Moment hierarchy for the mixed-field Ising antiferromagnet on the J₁–J₂ face-centred cubic lattice, J = (1, 0.5), g = 15, h = 6

Spins 1/2 with Pauli matrices X, Y, Z sit on the infinite J₁–J₂ face-centred cubic lattice. Its 3D cell has one site (A), and A(1,0,0) is A shifted by (1,0,0) cells. Each cell's nine bonds form two symmetry classes:
class 1, J₁ = 1: A–A(1,0,0), A–A(0,1,0), A–A(0,0,1), A–A(1,−1,0), A–A(1,0,1), A–A(0,1,1) (first neighbours, making a connected net)
class 2, J₂ = 0.5: A–A(1,1,1), A–A(1,−1,1), A–A(1,−1,−1) (second neighbours, making separate nets)
H = Σ J ZᵢZⱼ − h Σ Xᵢ − g Σ Zᵢ counts each bond once, with g = 15 and h = 6. Bound the ground-state energy per site, e.

Bounds and proved ranges are rounded outwards (lower ends down, upper ends up). Gaps and percentages come from the printed numbers.

Let z₁, z₂ be the means of ⟨ZZ⟩ over each class, x that of ⟨X⟩ over the sites and m that of ⟨Z⟩ over the sites. Then e = 6z₁ + 1.5 z₂ − 6x − 15m. Squares give a first bound. Products are symmetrized, so that anticommuting strings cancel, and a string outside H is bounded by ±1.
Call A site 0 and A(1,0,0), A(−1,0,0), A(0,1,0), A(0,−1,0), A(0,0,1), A(0,0,−1), A(1,−1,0), A(−1,1,0), A(1,0,1), A(−1,0,−1), A(0,1,1), A(0,−1,−1), A(1,1,1), A(1,−1,1), A(1,−1,−1), A(−1,1,1), A(−1,1,−1), A(−1,−1,−1) sites 1 to 18, with T₁ = Z₀Z₁+Z₀Z₂+Z₀Z₃+Z₀Z₄+Z₀Z₅+Z₀Z₆+Z₀Z₇+Z₀Z₈+Z₀Z₉+Z₀Z₁₀+Z₀Z₁₁+Z₀Z₁₂, T₂ = Z₀Z₁₃+Z₀Z₁₄+Z₀Z₁₅+Z₀Z₁₆+Z₀Z₁₇+Z₀Z₁₈, T₃ = X₀ and T₄ = Z₀. For V = −0.99 − 0.05 T₁ − 0.02 T₂ + 0.71 T₃ + T₄,
  0 ≤ V² = 0.9801 + 0.099 T₁ + 0.0396 T₂ − 1.4058 T₃ − 1.98 T₄ + 0.0025 T₁² + 0.002 T₁T₂ − 0.071 T₁T₃ − 0.1 T₁T₄ + 0.0004 T₂² − 0.0284 T₂T₃ − 0.04 T₂T₄ + 0.5041 T₃² + 1.42 T₃T₄ + T₄².
On average T₁ = 12z₁, T₂ = 6z₂, T₃ = x, T₄ = m, T₁² ≤ 72 + 48z₁ + 24z₂, T₁T₂ ≤ 48 + 24z₁, T₁T₃ = 0, T₁T₄ = 12m, T₂² ≤ 36, T₂T₃ = 0, T₂T₄ = 6m, T₃² = 1, T₃T₄ = 0 and T₄² = 1, so 1.356 z₁ + 0.2976 z₂ − 1.4058 x − 3.42 m ≥ −2.7746.
Multiplying by 250/57 gives e ≥ −12.1693 + R, with the remainder R = 0.05264 z₁ + 0.19474 z₂ + 0.16579 x (rounded away from zero). Since z₁ ≥ −1, z₂ ≥ −1 and x ≥ −1, R ≥ −0.41317. So e ≥ −12.5825.

Any state bounds e from above. These repeat a unit along the given cell vectors, perhaps with commuting or disjoint gates on top, so that interval arithmetic can evaluate them on the infinite lattice.
optimized unit | repeated by | e ≤
one unentangled spin | (1,0,0) (0,1,0) (0,0,1) | −11.1410
one spin with 9 commuting gates exp(−iθSᶻSᶻ), one a bond, in local axes | (1,0,0) (0,1,0) (0,0,1) | −11.1962
one 16-site cluster | (3,−1,1) (1,1,3) (0,2,0) | −11.1688
one 15-site cluster joined by three 4-site and one 3-site gate | (3,−1,0) (1,0,2) (1,−3,−1) | −11.1815

The matrix ⟨P†Q⟩ over any list of operators is positive semidefinite in every state. A ground state averaged over symmetries keeps its energy, so entries can be equated under translations and 48 point operations, and many vanish or coincide by spin symmetries and time reversal. Optimizing over the remaining entries, or moments, is a semidefinite program, whose dual certificate is verified in interval arithmetic. The list is centred on A, with 1 included, and reach is the sum of an operator's sites' distances from the centre, in bonds. For example, with A, A(1,0,0), A(1,1,1), A(−1,0,0) as sites 0 to 3, the matrix's real part includes
P \ Q | Z₀ | Z₁ | Z₂ | Z₃ | iY₀
Z₀ | 1 | z₁ | z₂ | z₁ | x
Z₁ | z₁ | 1 | z₁ | ⟨Z₁Z₃⟩ | 0
Z₂ | z₂ | z₁ | 1 | ⟨Z₂Z₃⟩ | 0
Z₃ | z₁ | ⟨Z₁Z₃⟩ | ⟨Z₂Z₃⟩ | 1 | 0
iY₀ | x | 0 | 0 | 0 | 1

rung | operators added (how many) | moments | e ≥ | relative gap to −11.1962 | uncertified z₁, z₂, x, m | seconds
1 | X, Y, Z to reach 1 (57); H's own bond strings to reach 1 (18) | 45 | −11.2095 | 0.12% | 0.39, 0.40, 0.76, 0.64 | <0.1
2 | H's own bond strings to reach 2 (78) | 102 | −11.2095 | 0.12% | 0.39, 0.40, 0.76, 0.64 | 0.2
3 | other Pauli strings on bonds to reach 1 (144) | 264 | −11.2073 | 0.099% | 0.39, 0.40, 0.76, 0.64 | 1

Starting from rung 3's −11.2073, each group of operators is either dropped or extended by one shell:
operators | e ≥ if dropped | next reach (how many) | moments | e ≥ if extended
X, Y, Z | −11.2093 | not run | – | –
H's own bond strings | −11.2073 | not run | – | –
other Pauli strings on bonds | −11.2095 | not run | – | –
Dropping other Pauli strings on bonds costs most, 0.0022 or 20% of that rung's gap.

Rung 3 raises the −12.5825 worked out above to −11.2073, with a separate certificate that isn't printed. So −11.2073 ≤ e ≤ −11.1962, which is 0.0552 to 0.0663 below the unentangled state's −11.1410. Minimizing and maximizing a mean under rung 3 and e ≤ −11.1962 bounds it too.
symmetry-averaged mean | rung 3, uncertified | best trial state | proved range
z₁ | 0.392 | 0.400 | 0.352 to 0.433
z₂ | 0.401 | 0.408 | 0.360 to 0.441
x | 0.757 | 0.758 | not run
m | 0.641 | 0.644 | 0.612 to 0.670
ZZ on A–A(1,1,0) (2 steps) | 0.427 | not run | 0.383 to 0.463
ZZ on A–A(2,0,0) (2 steps) | 0.414 | not run | 0.366 to 0.477

At other values of g, rung 3 and a state with commuting gates, its repeating unit and angles chosen afresh for each row, give these bounds, beside the rung's uncertified means:
g | e ≥ | e ≤ | relative gap | z₁ | z₂ | x | m | ZZ on A–A(1,1,0)
9 | −8.0595 | −8.0265 | 0.41% | 0.12 | 0.14 | 0.89 | 0.40 | 0.20
11 | −8.9466 | −8.9213 | 0.28% | 0.20 | 0.22 | 0.85 | 0.49 | 0.26
13 | −9.9989 | −9.9812 | 0.18% | 0.29 | 0.30 | 0.81 | 0.57 | 0.34
17 | −12.5595 | −12.5532 | 0.050% | 0.49 | 0.50 | 0.70 | 0.71 | 0.51
19 | −14.0392 | −14.0360 | 0.023% | 0.58 | 0.59 | 0.64 | 0.77 | 0.60
23 | −17.3042 | −17.3035 | 0.0040% | 0.73 | 0.73 | 0.51 | 0.86 | 0.74